Building a superpotential for a rounded exponential well, one function at a time

In the continuum in three dimensions, H = −∇² + V(r) (ħ = 1, mass ½), with V(r) = −4(1 + r)e^(−r). Bound the lowest level E with ℓ = 0 and with ℓ = 1 by factorizing H. Errors are relative to the binding energy.

Bounds are rounded outwards (lower ones down, upper ones up). Errors come from the printed numbers, unless stated otherwise.

For ℓ = 0 and any φ(r), let A = d/dr − 1/r + φ. On reduced radial functions H = A†A + L, where L = V + φ′ + 2φ/r − φ², so E ≥ inf L (Barta), as A†A ≥ 0. If the solution of Au = 0 has a finite norm and energy, it gives the upper bound ⟨L⟩. Maximizing inf L is a convex problem. Of 27 candidate terms, each step adds the one that does best and can be rounded and proved in interval arithmetic, with near ties going to the shorter formula. A few of the others, picked by rank, are compared with it, using unrounded and uncertified optima. The tables give each step's bounds, L at a few radii, and the time to round and prove the lower bound. Errors are measured from the middle of the node count's interval.

1. Alone, r/(4 + r²) leaves an error of 13%. Using r/√(1 + r²) instead would make it about the same, and using r e^(−0.5r) instead would make it 1.1 times as large. With φ = 3.6r/(4 + r²), L = 10.8/(4 + r²) − 4e^(−r) − 4r e^(−r) − 20.16r²/(4 + r²)² ≥ −1.67, tightest at r ≈ 1.4. Here u = r (4 + r²)^(−1.8).
2. Adding r e^(−0.2r) removes 96% of the error. That gain would be 90% as large with r/(25 + r²), under 1% with 1/√r and under 1% with a constant. With φ = 0.94r/(4 + r²) + 0.647r e^(−0.2r), L = 1.941e^(−0.2r) − 0.1294r e^(−0.2r) − 0.418609r²e^(−0.4r) + 2.82/(4 + r²) − 1.21636r²e^(−0.2r)/(4 + r²) − 4e^(−r) − 4r e^(−r) − 2.7636r²/(4 + r²)² ≥ −1.4883, tightest at r ≈ 1.3.
3. Adding r e^(−0.04r²) removes 86% of the error. That gain would be 86% as large with r/(25 + r²), under 1% with 1/√r and under 1% with a constant. With φ = 1.04r/(4 + r²) + 0.4873r e^(−0.2r) + 0.11295r e^(−0.04r²), φ′ = −1.04(2 + r)(r − 2)/(4 + r²)² + 0.09746(5 − r)e^(−0.2r) + 0.004518(25 − 2r²)e^(−0.04r²) and L ≥ −1.481, tightest at r ≈ 0.54, 1.4 and 3.0.

A validated node count gives −1.47984 < E < −1.47983.
step | lower | error | upper | error | L(0.2) | L(0.79) | L(1.4) | L(2.2) | L(4) | time
1 | −1.67 | 13% | −1.393 | 5.9% | −1.31 | −1.50 | −1.67 | −1.45 | −0.63 | 8 ms
2 | −1.4883 | 0.57% | u ∉ L² | – | −1.4257 | −1.4810 | −1.4876 | −1.4730 | −1.4858 | 20 ms
3 | −1.481 | 0.079% | u ∉ L² | – | −1.4670 | −1.4802 | −1.4810 | −1.4793 | −1.4572 | 50 ms

Refitting without one term multiplies the final unrounded error by 200 (r/(4 + r²)), 28 (r e^(−0.2r)) and 7.3 (r e^(−0.04r²)). At step 3 the dual optimum (uncertified), the lowest-energy distribution that these terms can't rule out, puts probabilities 0.191, 0.645 and 0.164 at r ≈ 0.524, 1.43 and 2.94. Its ⟨r⟩ ≈ 1.50 and ⟨V⟩ ≈ −2.33 compare with the true 1.50 and −2.33.

For ℓ = 1, L = V + φ′ + 4φ/r − φ².

1. Alone, r/(4 + r²) leaves an error of 48%. Using r e^(−0.5r) instead would make it about the same, and using r/√(0.25 + r²) instead would make it 1.3 times as large. With φ = 4r/(4 + r²), L = 20/(4 + r²) − 4e^(−r) − 4r e^(−r) − 24r²/(4 + r²)² ≥ −0.643, tightest at r ≈ 2.2. Here u = r² (4 + r²)⁻².
2. Adding r/(25 + r²) removes 96% of the error. That gain would be 95% as large with r e^(−0.2r). With φ = 1.65r/(4 + r²) + 7.48r/(25 + r²), L = 8.25/(4 + r²) + 37.4/(25 + r²) − 4e^(−r) − 4r e^(−r) − 6.0225r²/(4 + r²)² − 24.684r²/((25 + r²)(4 + r²)) − 70.9104r²/(25 + r²)² ≥ −0.4431, tightest at r ≈ 2.2 and 5.0. Here u = r² (4 + r²)^(−0.825) (25 + r²)^(−3.74).
3. Adding r e^(−0.5r) removes 54% of the error. That gain would be 54% as large with r e^(−0.25r²). With φ = 0.8r/(4 + r²) + 7.7r/(25 + r²) + 0.259r e^(−0.5r), φ′ = −0.8(2 + r)(r − 2)/(4 + r²)² − 7.7(5 + r)(r − 5)/(25 + r²)² + 0.1295(2 − r)e^(−0.5r) and L ≥ −0.4384, tightest at r ≈ 1.8 and 4.0.

A validated node count gives −0.4343169 < E < −0.4343168.
step | lower | error | upper | error | L(0.7) | L(1.5) | L(2.4) | L(3.6) | L(6) | time
1 | −0.643 | 48% | −0.383 | 12% | 0.494 | −0.414 | −0.636 | −0.405 | −0.109 | 7 ms
2 | −0.4431 | 2.0% | −0.434246 | 0.016% | −0.3777 | −0.4267 | −0.4420 | −0.4371 | −0.4358 | 30 ms
3 | −0.4384 | 0.94% | −0.434246 | 0.016% | −0.3926 | −0.4363 | −0.4360 | −0.4376 | −0.4090 | 30 ms

At step 3 the dual optimum (uncertified), the lowest-energy distribution that these terms can't rule out, puts probabilities 0.626 and 0.374 at r ≈ 1.76 and 3.99. Its ⟨r⟩ ≈ 2.59 and ⟨V⟩ ≈ −1.33 compare with the true 2.56 and −1.33.

These factorizations alone put the excitation energy between 0.954 and 1.047.